Delsarte–Yudin bounds for 51 particles on a circle with the Hertzian repulsion max(0, 1 − r/0.8)^(5/2)

N = 51 classical particles lie on the unit circle in ℝ², and r is the chord between two. The energy E sums max(0, 1 − r/0.8)^(5/2) over all 1275 pairs, and E₀ is its minimum. Particles may coincide.

Bounds are rounded outwards (lower ones down, upper ones up). Gaps and the slack on the trial come from the printed bounds, and shares of the slack are rounded so that they add up.

Write max(0, 1 − r/0.8)^(5/2) as f(t), with t = x·y = 1 − r²/2. For a pair at the angle θ put P_k(t) = cos kθ. By the addition theorem, each structure factor S_k = 1 + (2/51) Σ_pairs P_k(t) is a sum of squares. For h = Σ c_k P_k,
E = 1300.5 c₀ − 25.5 h(1) + Σ_pairs (f − h) + 25.5 Σ_(k≥1) c_k S_k,
so E₀ ≥ 1300.5 c₀ − 25.5 h(1) if h ≤ f and c₁, c₂, … ≥ 0. Numerically f = 0.0732 + 0.143 P₁ + 0.132 P₂ + 0.115 P₃ + 0.0961 P₄ + 0.0763 P₅ + 0.0582 P₆ + 0.0432 P₇ + 0.0318 P₈ + … No coefficient with 1 ≤ k ≤ 20 is below −10⁻⁵.

Linear programs find h, and interval arithmetic proves h ≤ f. The dual optimum (uncertified) gives a particle w partners at each contact point t, and its first negative S_k shows the least degree worth trying next. Up to degree 2 nothing beats h = 0 noticeably.
degree | t (w) with w ≥ 0.01 | f(t) | lower bound | next S_k ≤ −0.002 (k ≤ 51) | seconds
3 | −0.71 (25.3), 0.689 (24.7) | 0, 2×10⁻⁵ | 0.01 | S₄ = −49 | 0.1
4 | −1 (10.2), −0.315 (20.3), 0.794 (19.6) | 0, 0, 0.017 | 8.6 | S₅ = −49 | 0.08
5 | −0.867 (16.9), −0.007 (16.9), 0.853 (16.2) | 0, 0, 0.059 | 24.1 | S₆ = −49 | 0.1
7 | −0.924 (12.7), −0.386 (12.7), 0.375 (12.6), 0.913 (12) | 0, 0, 0, 0.158 | 48.4 | S₈ = −49 | 0.1
9 | −0.951 (10.2), −0.59 (10.2), −0.005 (10.2), 0.58 (10.1), 0.942 (9.4) | 0, 0, 0, 0, 0.25 | 60.0 | S₁₀ = −49 | 0.1
12 | −1 (3.9), …, −0.124 (7.8), 0.349 (7.8), 0.742 (7.7), 0.964 (7.1) | 0, …, 0, 0, 0.003, 0.36 | 65.16 | S₁₃ = −48 | 0.1
51 | −0.998 (1.9), …, 0.89 (1.7), 0.935 (1.9), 0.97 (2), 0.992 (2) | 0, …, 0.11, 0.224, 0.401, 0.65 | 71.38367 | – | 0.6

The best of 300 descents has, numerically, the same distances around every particle, with t from −0.998 to 0.992. Its S_k start 0, 0, 0, 0, 0, 0, 0, 0. Its verified energy gives 71.38367 ≤ E₀ ≤ 71.38748. Random positions average 93.38, so the correlation energy (the amount that the upper bound saves) is 21.99. Relative to the correlation energy, the gap is 325% at degree 3, 286% at 4, 215% at 5, 105% at 7, 52% at 9, 28% at 12 and 0.017% at 51.

A short certificate is exactly
h = 0.0569 + 0.116 P₁ + 0.107 P₂ + 0.092 P₃ + 0.074 P₄ + 0.055 P₅ + 0.038 P₆ + 0.024 P₇ + 0.014 P₈ + 0.006 P₉,
with h ≤ f proved on 26 subintervals. It has h(1) = 0.5829 against f(1) = 1, so E₀ ≥ 59.1. Its slack on the trial is 12.3. From unrounded values, the S_k supply under 0.1% of that. The table shares out the rest, assigning the trial's pairs to the nearest local minimum of f − h.
t | P₁, P₂, P₃, P₄, P₅, P₆, P₇, P₈, P₉ | f | h | pairs | share of slack
−0.959 | −0.959, 0.839, −0.651, 0.409, −0.134, −0.153, 0.426, −0.665, 0.85 | 0 | −0.0013 | 306 | 6.8%
−0.598 | −0.598, −0.285, 0.939, −0.838, 0.063, 0.762, −0.975, 0.404, 0.492 | 0 | −0.0009 | 204 | 4.0%
0.004 | 0.004, −1, −0.012, 1, 0.02, −1, −0.028, 0.999, 0.036 | 0 | −0.0001 | 255 | 6.0%
0.591 | 0.591, −0.301, −0.947, −0.818, −0.02, 0.795, 0.959, 0.339, −0.558 | 0 | −0.0010 | 255 | 9.5%
0.941 | 0.941, 0.771, 0.51, 0.189, −0.155, −0.48, −0.748, −0.929, −0.999 | 0.2460 | 0.2457 | 255 | 73.7%

The same h gives E₀ ≥ 0.02845N² − 0.29145N for every N.
N | lower | upper
49 | 54.0 | 65.1
50 | 56.5 | 68.2
51 | 59.1 | 71.38748
52 | 61.7 | 74.7
53 | 64.4 | 78.1